Density-matrix bounds for fluoramine (H₂NF) along its umbrella motion at N, (6e, 6o)

The model geometry is Cs, with these bond lengths in Å: N–F 1.40; each N–H 1.03. Angles: H1–N–H2 104°, H1–N–F 103°. The three bonds of N make equal angles θ with a plane through it, and are tilted rigidly, at fixed azimuths, to θ = 0°, 10°, 15°, 20°, 25°, 30° and 40°. At each point H is the Coulomb Hamiltonian of 6 electrons in the 6 natural orbitals of a ¹A′ CASSCF/cc-pVDZ solution, with 6 inner orbitals (5 a′, 1 a″) kept full. This finite model is defined by its integrals in double precision, and its lower bounds say nothing about the continuum.

Orbitals at 25° (Cs labels; main atomic weights):
1 (a′): σ(N–H); N 2p 54%, H 1s 33%
2 (a″): σ(N–H); N 2p 60%, H 1s 39%
3 (a′): σ(N–F); F 2p 63%, N 2p 33%
4 (a′): σ*(N–F); N 2p 49%, F 2p 31%
5 (a″): σ*(N–H); H 1s 58%, N 2p 35%
6 (a′): σ*(N–H); H 1s 53%, N 2p 22%, non-valence 11%

E(θ) is H's lowest singlet eigenvalue, in millihartree (mEh) from −154.970 hartree. The correlation energy will mean its depth below the restricted Hartree–Fock solution of H that is reached from Φ, the closed-shell determinant of these orbitals with most weight in that state. How do the lower bounds hold up along this path, and do MP2 or coupled cluster fall below them?

Energy bounds are rounded outwards (lower ones down, upper ones up), and MP2, CCSD and CCSD(T) energies towards E. The bounds' gaps, and the percentages that follow, come from the printed numbers.

⟨H⟩ is linear in the one- and two-electron density matrices (the moments), so its minimum under conditions that every state obeys is a lower bound, here certified in interval arithmetic. The minimizing moments are called the optimum. With annihilators a, occupations n = a†a and their total N, ⟨B†B⟩ ≥ 0 for any linear combination B of monomials aa (D), a†a† (Q) or a†a (G). For aaa (T1) or a†aa (T2), the three-electron terms cancel in ⟨B†B + BB†⟩ ≥ 0. The moments are spin-invariant, and obey the sum rules ⟨X(N − 6)⟩ = ⟨XS_z⟩ = 0 for X = 1 or a†a.

Full CI gives the trial state Ψ (¹A′), which is numerically exact, so the gaps below are the lower bounds' own slack.
θ | natural occupations | weight of Φ | correlation energy | E ≤
0° | 1.99 1.98 1.95 0.05 0.02 0.02 | 0.96 | 84.0 | −50.332
10° | 1.98 1.98 1.95 0.05 0.02 0.02 | 0.96 | 87.9 | −64.822
15° | 1.98 1.98 1.95 0.05 0.02 0.02 | 0.96 | 88.9 | −75.909
20° | 1.98 1.98 1.95 0.05 0.02 0.02 | 0.95 | 89.5 | −85.288
25° | 1.98 1.98 1.95 0.05 0.02 0.02 | 0.95 | 90.1 | −90.027
30° | 1.98 1.97 1.95 0.05 0.02 0.02 | 0.95 | 91.0 | −87.530
40° | 1.98 1.97 1.95 0.05 0.03 0.02 | 0.95 | 94.3 | −51.206

Lower bounds, with each gap as a share of the correlation energy:
θ | DQ | DQG | DQG+T1 | DQG+T1+T2
0° | −248.5 (236%) | −58.65 (9.9%) | −51.558 (1.5%) | −50.460 (0.15%)
10° | −312 (281%) | −70.18 (6.1%) | −66.048 (1.4%) | −64.962 (0.16%)
15° | −324 (279%) | −81.09 (5.8%) | −77.121 (1.4%) | −76.048 (0.16%)
20° | −336 (280%) | −90.31 (5.6%) | −86.482 (1.3%) | −85.428 (0.16%)
25° | −345 (283%) | −94.92 (5.4%) | −91.214 (1.3%) | −90.170 (0.16%)
30° | −350 (288%) | −92.34 (5.3%) | −88.733 (1.3%) | −87.681 (0.17%)
40° | −344 (310%) | −56.11 (5.2%) | −52.541 (1.4%) | −51.395 (0.20%)
mean seconds | 0.07 | 0.1 | 0.2 | 1

Next is the DQG optimum, uncertified. An eigenvalue is the least value of a condition's mean square over B with coefficients of norm 1 (– if above −10⁻⁵).
θ | DQG gap | largest difference from Ψ's occupations | T1 eigenvalue | T2 eigenvalue | gap closed by T1
0° | 8.318 | 0.0041 | −0.0067 | −0.010 | 85%
10° | 5.358 | 0.0033 | −0.0040 | −0.0052 | 77%
15° | 5.181 | 0.0033 | −0.0040 | −0.0053 | 77%
20° | 5.022 | 0.0033 | −0.0037 | −0.0053 | 76%
25° | 4.893 | 0.0033 | −0.0038 | −0.0056 | 76%
30° | 4.81 | 0.0034 | −0.0038 | −0.0054 | 75%
40° | 4.904 | 0.0035 | −0.0036 | −0.0054 | 73%

At 0°, where the DQG gap is largest in mEh, Ψ has the leading weights |222000⟩ 0.958, |220200⟩ 0.021, |112011⟩ 0.0057 (digits are occupations of that point's natural orbitals, in order). The DQG optimum violates T1, for example on orbitals 1 [σ(N–H)] and 5, 6 [σ*(N–H)]. Take B₁ = a₆↑a₅↓a₁↑ and B₂ = a₆↑a₅↑a₁↓ (braces are anticommutators).
rounded mean of | Ψ | DQG
{B₁†, B₁} = n₁↑n₅↓n₆↑ + (1−n₁↑)(1−n₅↓)(1−n₆↑) = 1 − n₁↑ − n₅↓ − n₆↑ + n₁↑n₅↓ + n₁↑n₆↑ + n₅↓n₆↑ | 0.0026 | 0.0003
{B₂†, B₂} = n₁↓n₅↑n₆↑ + (1−n₁↓)(1−n₅↑)(1−n₆↑) | 0.0015 | −0.0001
{B₁†, B₂} = [n₆↑ + (1−n₆↑)]a†₁↑a†₅↓a₅↑a₁↓ = a†₁↑a†₅↓a₅↑a₁↓ | 0.0011 | 0.0020
The last column's −0.0001 for B₂ is already impossible, and the cross term makes it worse. For B = B₁ − B₂, ⟨B†B + BB†⟩ = 0.0003 − 0.0001 − 2×0.0020 = −0.0038, against 0.0019 in Ψ. Alone, this 2×2 block gives E ≥ −58.48, closing 2.0% of the gap.

That optimum also violates T2, for example on orbitals 1, 2 [σ(N–H)] and 5 [σ*(N–H)]. Take B₁ = a†₁↓a₂↑a₁↑ and B₂ = a†₅↓a₅↑a₂↑.
rounded mean of | Ψ | DQG
{B₁†, B₁} = n₁↑(1−n₁↓)n₂↑ + (1−n₁↑)n₁↓(1−n₂↑) = n₁↓ − n₁↑n₁↓ + n₁↑n₂↑ − n₁↓n₂↑ | 0.0015 | 0.0005
{B₂†, B₂} = n₂↑n₅↑(1−n₅↓) + (1−n₂↑)(1−n₅↑)n₅↓ | 0.0023 | 0.0004
{B₁†, B₂} = −[n₂↑ + (1−n₂↑)]a†₁↑a†₅↓a₅↑a₁↓ = −a†₁↑a†₅↓a₅↑a₁↓ | −0.0011 | −0.0020
In the last column the cross term's size exceeds the Cauchy–Schwarz limit √(0.0005×0.0004) = 0.0004. For B = B₁ + B₂, ⟨B†B + BB†⟩ = 0.0005 + 0.0004 − 2×0.0020 = −0.0031, against 0.0016 in Ψ. Alone, this 2×2 block gives E ≥ −58.51, closing 1.7% of the gap.

At 25°, Ψ has the leading weights |222000⟩ 0.955, |220200⟩ 0.020, |112011⟩ 0.0080. The DQG optimum violates T2, for example on orbitals 1, 2 [σ(N–H)] and 5 [σ*(N–H)]. Take B₁ = a†₂↓a₅↑a₁↑ and B₂ = a†₁↓a₅↑a₂↑.
rounded mean of | Ψ | DQG
{B₁†, B₁} = n₁↑(1−n₂↓)n₅↑ + (1−n₁↑)n₂↓(1−n₅↑) = n₂↓ − n₁↑n₂↓ + n₁↑n₅↑ − n₂↓n₅↑ | 0.0115 | 0.0135
{B₂†, B₂} = (1−n₁↓)n₂↑n₅↑ + n₁↓(1−n₂↑)(1−n₅↑) | 0.0018 | 0.0003
{B₁†, B₂} = −[n₅↑ + (1−n₅↑)]a†₁↑a†₁↓a₂↓a₂↑ = −a†₁↑a†₁↓a₂↓a₂↑ | −0.0040 | −0.0049
In the last column the cross term's size exceeds the Cauchy–Schwarz limit √(0.0135×0.0003) = 0.0020. For B = B₁ + 2B₂, ⟨B†B + BB†⟩ = 0.0135 + 4×0.0003 − 4×0.0049 = −0.0049, against 0.0027 in Ψ. Alone, this 2×2 block gives E ≥ −94.84, closing 1.6% of the gap.

That optimum also violates T1, for example on orbitals 1, 2 [σ(N–H)] and 5 [σ*(N–H)]. Take B₁ = a₅↑a₁↓a₁↑ and B₂ = a₅↑a₂↓a₂↑.
rounded mean of | Ψ | DQG
{B₁†, B₁} = n₁↑n₁↓n₅↑ + (1−n₁↑)(1−n₁↓)(1−n₅↑) = 1 − n₁↑ − n₁↓ − n₅↑ + n₁↑n₁↓ + n₁↑n₅↑ + n₁↓n₅↑ | 0.0114 | 0.0140
{B₂†, B₂} = n₂↑n₂↓n₅↑ + (1−n₂↑)(1−n₂↓)(1−n₅↑) | 0.0017 | 0.0005
{B₁†, B₂} = [n₅↑ + (1−n₅↑)]a†₁↑a†₁↓a₂↓a₂↑ = a†₁↑a†₁↓a₂↓a₂↑ | 0.0040 | 0.0049
In the last column the cross term's size exceeds the Cauchy–Schwarz limit √(0.0140×0.0005) = 0.0026. For B = B₁ − 2B₂, ⟨B†B + BB†⟩ = 0.0140 + 4×0.0005 − 4×0.0049 = −0.0036, against 0.0022 in Ψ. Alone, this 2×2 block gives E ≥ −94.87, closing 1.0% of the gap.

At 40°, Ψ has the leading weights |222000⟩ 0.951, |220200⟩ 0.021, |112011⟩ 0.0088. The DQG optimum violates T1, for example on orbitals 1, 2 [σ(N–H)] and 5 [σ*(N–H)]. Take B₁ = a₅↑a₁↓a₁↑ and B₂ = a₅↑a₂↓a₂↑.
rounded mean of | Ψ | DQG
{B₁†, B₁} = n₁↑n₁↓n₅↑ + (1−n₁↑)(1−n₁↓)(1−n₅↑) = 1 − n₁↑ − n₁↓ − n₅↑ + n₁↑n₁↓ + n₁↑n₅↑ + n₁↓n₅↑ | 0.0127 | 0.0146
{B₂†, B₂} = n₂↑n₂↓n₅↑ + (1−n₂↑)(1−n₂↓)(1−n₅↑) | 0.0017 | 0.0003
{B₁†, B₂} = [n₅↑ + (1−n₅↑)]a†₁↑a†₁↓a₂↓a₂↑ = a†₁↑a†₁↓a₂↓a₂↑ | 0.0040 | 0.0053
In the last column the cross term's size exceeds the Cauchy–Schwarz limit √(0.0146×0.0003) = 0.0021. For B = B₁ − 2B₂, ⟨B†B + BB†⟩ = 0.0146 + 4×0.0003 − 4×0.0053 = −0.0054, against 0.0035 in Ψ. Alone, this 2×2 block gives E ≥ −56.04, closing 1.4% of the gap.

MP2, CCSD (iterated from the CISD amplitudes) and CCSD(T) are floating-point values for the same H, on the restricted Hartree–Fock solution that Φ relaxes to.
θ | HOMO–LUMO gap (hartree) | MP2 | CCSD | CCSD(T)
0° | 1.10 | −28.0 | −49.78 | −50.159
10° | 1.12 | −43.3 | −64.28 | −64.641
15° | 1.13 | −54.1 | −75.38 | −75.736
20° | 1.13 | −63.3 | −84.76 | −85.122
25° | 1.13 | −68.0 | −89.49 | −89.863
30° | 1.12 | −65.6 | −86.96 | −87.361
40° | 1.06 | −29.8 | −50.51 | −51.00
All the values shown lie above the upper bounds, and so above E.

One point's lower bound and another's upper bound enclose E(0°) − E(25°), which the trial energies put at 39.695.
conditions | at least | at most | width over that
DQG | −58.65 − (−90.027) = 31.377 | −50.332 − (−94.92) = 44.588 | 33%
DQG+T1 | −51.558 − (−90.027) = 38.469 | −50.332 − (−91.214) = 40.882 | 6.1%
DQG+T1+T2 | −50.460 − (−90.027) = 39.567 | −50.332 − (−90.170) = 39.838 | 0.68%
DQG+T1 proves that 25° is the lowest of these points in this orbital space, whereas DQG cannot rule out 20° or 30°.